Casimir bounds for spins 1 and 2 on a triangulated polyhedron with 12 vertices

Sites 1, 2, 3, 8, 9, 12 have spin s = 2; sites 4, 5, 6, 7, 10, 11 have spin s = 1. H = Σ J Sᵢ·Sⱼ over 30 bonds:
J = 4 on 1–2, 1–3, 2–3, 8–9, 8–12, 9–12
J = 2 on 4–5, 4–6, 4–10, 4–11, 5–6, 5–7, 5–10, 6–7, 6–11, 7–10, 7–11, 10–11
J = 1 on 1–5, 1–6, 2–4, 2–5, 3–4, 3–6, 7–8, 7–9, 8–11, 9–10, 10–12, 11–12
Bound E₀, the lowest of its 1.1×10⁷ energies, by splitting H into solvable pieces.

Bounds are rounded outwards (lower ones down, upper ones up). Gaps, the slack and its shares come from the printed numbers.

If H is a sum of pieces, E₀ is at least the sum of their lowest eigenvalues. S(A) sums the spins on the sites A, so S(A)² = Σ s(s+1) + 2Σ Sᵢ·Sⱼ. Two such spins of sizes a and b, coupled to c (written a ⊗ b → c), have S(A)·S(B) = [c(c+1) − a(a+1) − b(b+1)]/2. Images are under the 12 symmetries generated by (2 3)(5 6)(8 9)(10 11), (1 2 3)(4 6 5)(7 10 11)(8 9 12) and (1 8 3 12 2 9)(4 10 5 7 6 11).

Minimizing each bond, E₀ ≥ −6×4×2×(2 + 1) − 12×1×(2 + 1) − 12×2×1×(1 + 1) = −228. That would need S₄·S(2,3,5,6,10,11) = −2×3 − 4×2 = −14, below its minimum −9.

A star is a site with some of its neighbours. A linear program shares the couplings among stars:
  S₄·S(2,3,5,6,10,11) ≥ −1×(8 + 1) = −9 [6 images]
  2 S₁·S(2,3) ≥ −2×2×(4 + 1) = −20; likewise S₂·S(1,3), S₃·S(1,2), S₈·S(9,12), S₉·S(8,12) and S₁₂·S(8,9)
Pairs in several pieces get their full J: 2×2 = 4 on 1–2; 2×1 = 2 on 4–5, 4–10 (and pairs equivalent by symmetry). So E₀ ≥ −6×9 − 6×20 = −174. No weights do better: ⟨Sᵢ·Sⱼ⟩ = −5 on 1–2; −2 on 1–5; −1.5 on 4–5; −1 on 4–10 (and images) obeys all such inequalities at this energy. But it makes S(1,2,3)² = 18 + 2×(−3×5) = −12, below its minimum 0.

Adding triangles:
  2 S(1,2,3)² ≥ 0; likewise S(8,9,12)²
  0.5 S(1,5,6)² ≥ 0; likewise S(2,4,5)², S(3,4,6)², S(7,8,11)², S(7,9,10)² and S(10,11,12)²
  0.5 S(4,5,10)² ≥ 0; likewise S(4,6,11)², S(4,10,11)², S(5,6,7)², S(5,7,10)² and S(6,7,11)²
Pairs in several pieces get their full J: 2×1 = 2 on 4–5, 4–10 (and pairs equivalent by symmetry). Subtract the squares' s(s+1) terms, 15×6 + 15×2 = 120. So E₀ ≥ −120. Bicliques such as S(1,4)·S(2,3,5,6) gain nothing.

S(A)², S(B)² and S(A)·S(B) commute, so mixed pieces are solvable too, bonded or not:
  0.75 S₄·S(5,6,10,11) + 0.125 S(5,6,10,11)² is least at 1 ⊗ 3 → 2: 0.75×(−4) + 0.125×12 = −1.5 [6 images]
  S(1,2)·S(3,5) + S(1,2)² is least at 2 ⊗ 3 → 1: (−8) + 6 = −2 [6 images]
  −S₄·S₇ ≥ −1×1 = −1; likewise S₅·S₁₁ and S₆·S₁₀
Pairs in several pieces get their full J: 2 + 2×1 = 4 on 1–2; 2×0.75 + 2×0.25 = 2 on 4–5, 4–10; 4×0.25 − 1 = 0 on 4–7 (and pairs equivalent by symmetry). Subtract the squares' s(s+1) terms, 3×2 + 12×6 = 78. So E₀ ≥ −6×1.5 − 6×2 − 3×1 − 78 = −102.

Any state's mean energy bounds E₀ from above. A collinear state with 2, 6, 8, 10 down frustrates 1–3, 1–5, 3–4, 4–5, 4–11, 5–7, 7–9, 7–11, 9–12, 11–12 and gives −4×16 − 16×2 + 8×2 + 2×16 = −48. In a coupled state Sᵢ acts as gᵢS(A) (projection theorem), with g = 1 at first. Joining A to B adds the energy K times the product S(A)·S(B), where K = Σ J gᵢgⱼ over the bonds between them:
  Align S(4,7) to 2: g = 1/2.
  Align S(5,11) to 2: g = 1/2.
  Align S(6,10) to 2: g = 1/2.
  S(4,7) with S(6,10), 2 ⊗ 2 → 2: product (6 − 6 − 6)/2 = −3, K = 4×2×(1/2)×(1/2) = 2, energy −6; g scales by 1/2 and 1/2.
  S₉ with S₁₂, 2 ⊗ 2 → 2: product (6 − 6 − 6)/2 = −3, K = 4, energy −12; g scales by 1/2 and 1/2.
  S(4,6,7,10) with S(5,11), 2 ⊗ 2 → 0: product (0 − 6 − 6)/2 = −6, K = 8×2×(1/4)×(1/2) = 2, energy −12.
  S₁ with S₃, 2 ⊗ 2 → 2: product (6 − 6 − 6)/2 = −3, K = 4, energy −12; g scales by 1/2 and 1/2.
  S₈ with S(9,12), 2 ⊗ 2 → 0: product (0 − 6 − 6)/2 = −6, K = 2×4×(1/2) = 4, energy −24.
  S(1,3) with S₂, 2 ⊗ 2 → 0: product (0 − 6 − 6)/2 = −6, K = 2×4×(1/2) = 4, energy −24.
So E₀ ≤ −6 − 3×12 − 2×24 = −90, with S = 0.

method | certified E₀ | relative gap to −95.430
30 bonds | ≥ −228.000 | 139%
+ 408 stars | ≥ −174.000 | 82%
+ 22 triangles | ≥ −120.000 | 26%
+ 102 bicliques | ≥ −120.000 | 26%
15 pieces as above | ≥ −102.000 | 6.9%
SDP, ⟨O†O⟩ ≥ 0 for O linear in the spins (10 moments, <0.1 s) | ≥ −116.785 | 22%
SDP, O quadratic (232 moments, 0.2 s) | ≥ −97.044 | 1.7%
collinear | ≤ −48.000 | 50%
coupled | ≤ −90.000 | 5.7%
matrix-product state (80 multiplets kept, S = 0, 0.7 s) | ≤ −95.430 | 0

Uncertified ⟨Sᵢ·Sⱼ⟩, averaged over images, in the matrix-product state (coupled state in brackets): −2.87 (−3.00) on 1–2, −0.86 (0.00) on 1–5, −0.69 (−0.75) on 4–5, −0.66 (−0.75) on 4–10. The last split's slack, −95.43 + 102 = 6.57, divides among its pieces by how far their means in that state (from unrounded correlations) exceed their minima:
piece | mean | minimum | share with images
S(1,2)·S(3,5) + S(1,2)² | −1.20 | −2 | 73%
0.75 S₄·S(5,6,10,11) + 0.125 S(5,6,10,11)² | −1.233 | −1.5 | 24%
−S₄·S₇ | −0.946 | −1 | 2%
Rounding makes the shares total 99%.